Temple and Lehmann bounds for a hollow exponential well in the p wave

In the continuum in three dimensions, H = −∇² + V(r) (ħ = 1, mass ½), with V(r) = −100r e^(−r). Bound the lowest level E with ℓ = 1, using N-term polynomials in r times r² e^(−2r) or in r² times r² e^(−0.7r²) as reduced radial functions. Errors are relative to the binding energy.

Bounds are rounded outwards (lower ones down, upper ones up), and Temple's parameter ρ is rounded down. Errors and the gap come from the printed numbers.

Temple's bound, E ≥ ⟨H⟩ − σ²/(ρ − ⟨H⟩) with σ² = ⟨H²⟩ − ⟨H⟩², follows from (H − E)(H − ρ) ≥ 0. It needs a ρ above ⟨H⟩ and no higher than the rest of this sector's spectrum. Interval arithmetic shows V + 2/r² ≥ −0.16 + 0.245/sinh²(0.35r) − 43.265775 sech²(0.35r). That Pöschl–Teller potential, a constant plus α²s(s − 1)/sinh²(αr) − α²b(b + 1) sech²(αr) with α = 0.35, s = 2 and b = 18.3, adds −α²(b − s − 2n)² to that constant for n nodes. It therefore has its second level at −0.16 − (0.35·14.3)² ≈ −25.210, so take ρ = −25.3. For reference, node counting gives −30.597171 < E < −30.597170. The tables give the N-term Ritz upper bound, that state's variance and Temple bound, and Lehmann's lower bound. Brackets give errors from the middle of the node count's interval.

For u = r² e^(−2r), Hu/u = 8/r − 4 − 100r e^(−r). ⟨1/r⟩ = 1 and ⟨r e^(−r)⟩ = 0.32768, so ⟨H⟩ ≈ −28.7680. The square is 64/r² − 64/r + 16 − 1600e^(−r) + 800r e^(−r) + 10000r²e^(−2r), so ⟨H²⟩ ≈ 85.333 − 64.000 + 16.000 − 524.288 + 262.144 + 1097.394 ≈ 872.583 and σ² ≈ 44.99. Temple subtracts 44.99/3.468 ≈ 12.97.
With u normalized and ru added, the matrices of 1, H and H² are S ≈ [[1, 1.25], [1.25, 1.875]], H ≈ [[−28.768, −36.3216], [−36.3216, −51.5502]] and G ≈ [[872.583, 1079.91], [1079.91, 1477.22]]. From the unrounded entries, Ritz's equation is λ² + 46.9960λ + 523.964 ≈ 0. Lehmann's bound, the best Temple bound in the span, is the root below ρ of det(G − ρH − λ(H − ρS)), here λ² + 40.6387λ + 111.738 ≈ 0.
N | Ritz | its σ² | its Temple bound | Lehmann
1 | −28.76 (6.0%) | 45.0 | −41.8 (37%) | −41.8 (37%)
2 | −28.8 (5.9%) | 38.8 | −39.9 (30%) | −37.7 (23%)
3 | −30.08 (1.7%) | 9.99 | −32.2 (5.2%) | −32.0 (4.6%)
4 | −30.38 (0.71%) | 12.6 | −32.9 (7.5%) | −31.8 (3.9%)
6 | −30.508 (0.29%) | 2.64 | −31.02 (1.4%) | −30.86 (0.86%)
8 | −30.578 (0.063%) | 2.25 | −31.01 (1.3%) | −30.75 (0.50%)
At N = 8 (30 ms), the Ritz state's innermost 1% of probability carries 83% of σ², and its outermost 1% carries 3%.

For u = r² e^(−0.7r²), Hu/u = 7 − 1.96r² − 100r e^(−r). ⟨r²⟩ = 25/14 ≈ 1.7857143 and ⟨r e^(−r)⟩ ≈ 0.33873372, so ⟨H⟩ ≈ −30.373372. The square is 49 − 27.44r² + 3.8416r⁴ − 1400r e^(−r) + 392r³e^(−r) + 10000r²e^(−2r), so ⟨H²⟩ ≈ 49.0000 − 49.0000 + 17.1500 − 474.2272 + 225.5038 + 1158.6450 ≈ 927.0716 and σ² ≈ 4.5299. Temple subtracts 4.5299/5.0734 ≈ 0.8929.
Adding r²u gives S ≈ [[1, 1.78571], [1.78571, 4.46429]], H ≈ [[−30.3734, −53.7765], [−53.7765, −123.783]] and G ≈ [[927.072, 1627.72], [1627.72, 3505.52]]. From the unrounded entries, Ritz's equation is λ² + 52.7784λ + 680.348 ≈ 0. Lehmann's is λ² + 51.6613λ + 637.822 ≈ 0.
N | Ritz | its σ² | its Temple bound | Lehmann
1 | −30.37 (0.74%) | 4.53 | −31.27 (2.2%) | −31.27 (2.2%)
2 | −30.394 (0.66%) | 4.67 | −31.32 (2.4%) | −31.26 (2.2%)
3 | −30.47 (0.42%) | 3.17 | −31.09 (1.6%) | −31.00 (1.3%)
4 | −30.547 (0.16%) | 1.49 | −30.84 (0.79%) | −30.78 (0.60%)
6 | −30.5918 (0.018%) | 0.220 | −30.634 (0.12%) | −30.629 (0.10%)
8 | −30.59657 (0.0020%) | 0.0337 | −30.6030 (0.019%) | −30.6026 (0.018%)
At N = 8 (0.9 s), the Ritz state's innermost 1% of probability carries 47% of σ², and its outermost 1% carries 22%. The node count's ρ = −22.73 would take Lehmann's bound to −30.59737 (0.00065%).

With ρ = −25.3, the tables give at best −30.6026 ≤ E ≤ −30.59657, a gap of 0.020%.